Moment hierarchy for the spin-1/2 XY model in a field on the frustrated bilayer anisotropic triangular lattice, J = (0.2, 0.5, 1, 0.5, 0.2), h = 1

Spins 1/2 with Pauli matrices X, Y, Z sit on the infinite frustrated bilayer anisotropic triangular lattice. Its 2D cell has two sites (A1, A2), and A1(0,1) is A1 shifted by (0,1) cells. Each cell's 13 bonds form five symmetry classes:
class 1, J₁ = 0.2: A1–A1(0,1), A1–A1(1,−1), A2–A2(0,1), A2–A2(1,−1) (in a layer, making separate nets)
class 2, J₂ = 0.5: A1–A1(1,0), A2–A2(1,0) (in a layer, making chains)
class 3, J₃ = 1: A1–A2 (rungs, making dimers)
class 4, J₄ = 0.5: A1–A2(0,1), A1–A2(0,−1), A1–A2(1,−1), A1–A2(−1,1) (diagonals between the layers, making separate nets)
class 5, J₅ = 0.2: A1–A2(1,0), A1–A2(−1,0) (diagonals between the layers, making chains)
H = Σ J (XᵢXⱼ + YᵢYⱼ) − h Σ Zᵢ counts each bond once, with h = 1. Bound the ground-state energy per site, e.

Bounds and proved ranges are rounded outwards (lower ends down, upper ends up), and a tiny safety margin can shift even round values. Gaps and percentages come from the printed numbers.

Let t₁, t₂, t₃, t₄, t₅ be the means of ⟨XX + YY⟩ over each class and m that of ⟨Z⟩ over the sites. Then e = 0.4 t₁ + 0.5 t₂ + 0.5 t₃ + t₄ + 0.2 t₅ − m. Averaged over spin rotations about z, a bond has ⟨XX⟩ = ⟨YY⟩ = t/2. Squares give a first bound. Products are symmetrized, so that anticommuting strings cancel, and a string outside H is bounded by ±1.
Call A1 site 0 and A1(0,1), A1(0,−1), A1(1,−1), A1(−1,1), A1(1,0), A1(−1,0), A2, A2(0,1), A2(0,−1), A2(1,−1), A2(−1,1), A2(1,0), A2(−1,0) sites 1 to 13, with T₁ = X₀X₁+X₀X₂+X₀X₃+X₀X₄+Y₀Y₁+Y₀Y₂+Y₀Y₃+Y₀Y₄, T₂ = X₀X₅+X₀X₆+Y₀Y₅+Y₀Y₆, T₃ = X₀X₇+Y₀Y₇, T₄ = X₀X₈+X₀X₉+X₀X₁₀+X₀X₁₁+Y₀Y₈+Y₀Y₉+Y₀Y₁₀+Y₀Y₁₁, T₅ = X₀X₁₂+X₀X₁₃+Y₀Y₁₂+Y₀Y₁₃ and T₆ = Z₀. For V = −2 − 0.04 T₁ − 0.22 T₂ − 0.47 T₃ − 0.22 T₄ − 0.04 T₅ + T₆,
  0 ≤ V² = 4 + 0.16 T₁ + 0.88 T₂ + 1.88 T₃ + 0.88 T₄ + 0.16 T₅ − 4T₆ + 0.0016 T₁² + 0.0176 T₁T₂ + 0.0376 T₁T₃ + 0.0176 T₁T₄ + 0.0032 T₁T₅ − 0.08 T₁T₆ + 0.0484 T₂² + 0.2068 T₂T₃ + 0.0968 T₂T₄ + 0.0176 T₂T₅ − 0.44 T₂T₆ + 0.2209 T₃² + 0.2068 T₃T₄ + 0.0376 T₃T₅ − 0.94 T₃T₆ + 0.0484 T₄² + 0.0176 T₄T₅ − 0.44 T₄T₆ + 0.0016 T₅² − 0.08 T₅T₆ + T₆².
On average T₁ = 4t₁, T₂ = 2t₂, T₃ = t₃, T₄ = 4t₄, T₅ = 2t₅, T₆ = m, T₁² ≤ 32 + 4t₂, T₁T₂ ≤ 8 + 4t₁, T₁T₃ = 4t₄, T₁T₄ ≤ 16 + 4t₃ + 4t₅, T₁T₅ ≤ 8 + 4t₄, T₁T₆ = 0, T₂² ≤ 12, T₂T₃ = 2t₅, T₂T₄ ≤ 8 + 4t₄, T₂T₅ ≤ 4 + 2t₃, T₂T₆ = 0, T₃² ≤ 4, T₃T₄ = 4t₁, T₃T₅ = 2t₂, T₃T₆ = 0, T₄² ≤ 32 + 4t₂, T₄T₅ ≤ 8 + 4t₁, T₄T₆ = 0, T₅² ≤ 12, T₅T₆ = 0 and T₆² = 1, so 1.608 t₁ + 2.0352 t₂ + 1.9856 t₃ + 4.0704 t₄ + 0.804 t₅ − 4m ≥ −9.5172.
Multiplying by 0.2457 gives e ≥ −2.33838 + R, with the remainder R = 0.00492 t₁ − 0.00005 t₂ + 0.01214 t₃ − 0.0001 t₄ + 0.00246 t₅ − 0.0172 m (rounded away from zero). Since t₁ ≥ −2, t₂ ≤ 2, t₃ ≥ −2, t₄ ≤ 2, t₅ ≥ −2 and m ≤ 1, R ≥ −0.05654. So e ≥ −2.3950.

Any state bounds e from above. These repeat a unit along the given cell vectors, perhaps with commuting or disjoint gates on top, so that interval arithmetic can evaluate them on the infinite lattice.
optimized unit | repeated by | e ≤
24 unentangled spins | (3,0) (2,−4) | −1.2131
14 spins with 91 commuting gates exp(−iθSᶻSᶻ), one a bond, in local axes | (3,1) (1,−2) | −1.2825
one 16-site and one 8-site cluster | (3,0) (2,−4) | −1.2889
one 16-site and one 8-site cluster joined by six 4-site gates | (3,0) (2,−4) | −1.2966

The matrix ⟨P†Q⟩ over any list of operators is positive semidefinite in every state. A ground state averaged over symmetries keeps its energy, so entries can be equated under translations and 8 point operations, and many vanish or coincide by spin symmetries and time reversal. Optimizing over the remaining entries, or moments, is a semidefinite program, whose dual certificate is verified in interval arithmetic. The list is centred on A1, with 1 included, and reach is the sum of an operator's sites' distances from the centre, in bonds. For example, with A1, A1(0,1), A1(1,0), A2 as sites 0 to 3, the matrix's real part includes
P \ Q | X₀ | X₁ | X₂ | iZ₀Y₂ | iZ₀Y₃
X₀ | 1 | (1/2)t₁ | (1/2)t₂ | (1/2)t₂ | (1/2)t₃
X₁ | (1/2)t₁ | 1 | (1/2)t₁ | 0 | 0
X₂ | (1/2)t₂ | (1/2)t₁ | 1 | −⟨Z₀Z₂⟩ | 0
iZ₀Y₂ | (1/2)t₂ | 0 | −⟨Z₀Z₂⟩ | 1 | (1/2)t₅
iZ₀Y₃ | (1/2)t₃ | 0 | 0 | (1/2)t₅ | 1

rung | operators added (how many) | moments | e ≥ | relative gap to −1.2966 | seconds
1 | X, Y, Z to reach 1 (42); H's own bond strings to reach 1 (26) | 60 | −1.5571 | 20% | <0.1
2 | X, Y, Z to reach 3 (222); H's own bond strings to reach 2 (110) | 538 | −1.5118 | 17% | 1
3 | other Pauli strings on bonds to reach 1 (91) | 1019 | −1.4006 | 8.0% | 2
4 | X, Y, Z to reach 4 (366); other Pauli strings on bonds to reach 2 (385) | 2215 | −1.3817 | 6.6% | 15

Starting from rung 3's −1.4006, each group of operators is either dropped or extended by one shell, and the extensions' gains were used to choose rung 4:
operators | e ≥ if dropped | next reach (how many) | moments | e ≥ if extended
X, Y, Z | −1.4459 | 4 (366) | 1471 | −1.3957
H's own bond strings | −1.4103 | 3 (254) | 1693 | −1.3968
other Pauli strings on bonds | −1.5118 | 2 (385) | 1741 | −1.3833
Dropping other Pauli strings on bonds costs most, 0.1112 or 107% of that rung's gap. Of the extensions that were run, that of other Pauli strings on bonds gains most, 0.0173 or 17% of that rung's gap.

Rung 4 raises the −2.3950 worked out above to −1.3817, with a separate certificate that isn't printed. So −1.3817 ≤ e ≤ −1.2966, which is 0.0835 to 0.1686 below the unentangled state's −1.2131. Diagonalizing 16 sites with periods (3,−1) (1,−3) gives an uncertified −1.3088. Minimizing and maximizing a mean under rung 3 and e ≤ −1.2966 bounds it too.
symmetry-averaged mean | rung 4, uncertified | best trial state | proved range
t₁ | 0.413 | 0.378 | −0.022 to 0.795
t₂ | −0.477 | −0.373 | −1.088 to 0.525
t₃ | −1.217 | −1.119 | not run
t₄ | −0.477 | −0.393 | not run
t₅ | 0.413 | 0.364 | not run
m | 0.306 | 0.381 | 0.056 to 0.625
XX on A1–A1(1,1) (2 steps) | −0.354 | not run | −0.591 to 0.356
XX on A1–A1(1,−2) (2 steps) | 0.393 | not run | −0.384 to 0.657
XX on A1–A1(2,1) (3 steps) | 0.174 | not run | −0.560 to 0.588
XX on A1–A1(1,2) (3 steps) | −0.189 | not run | not run
XX on A1–A1(2,2) (4 steps) | 0.374 | not run | not run

At other values of h, rung 3 and a state with commuting gates, its repeating unit and angles chosen afresh for each row, give these bounds, beside some of the rung's uncertified means:
h | e ≥ | e ≤ | relative gap | m | XX on A1–A1(1,1)
0.25 | −1.2554 | −1.1092 | 13% | 0.08 | −0.32
0.5 | −1.2849 | −1.1407 | 13% | 0.16 | −0.34
0.75 | −1.3341 | −1.1971 | 11% | 0.23 | −0.36
1.25 | −1.4870 | −1.4015 | 6.1% | 0.41 | −0.37
1.5 | −1.6101 | −1.5525 | 3.7% | 0.58 | −0.31
2 | −2.0001 | −1.9999 | 0.010% | 1.00 | 0.00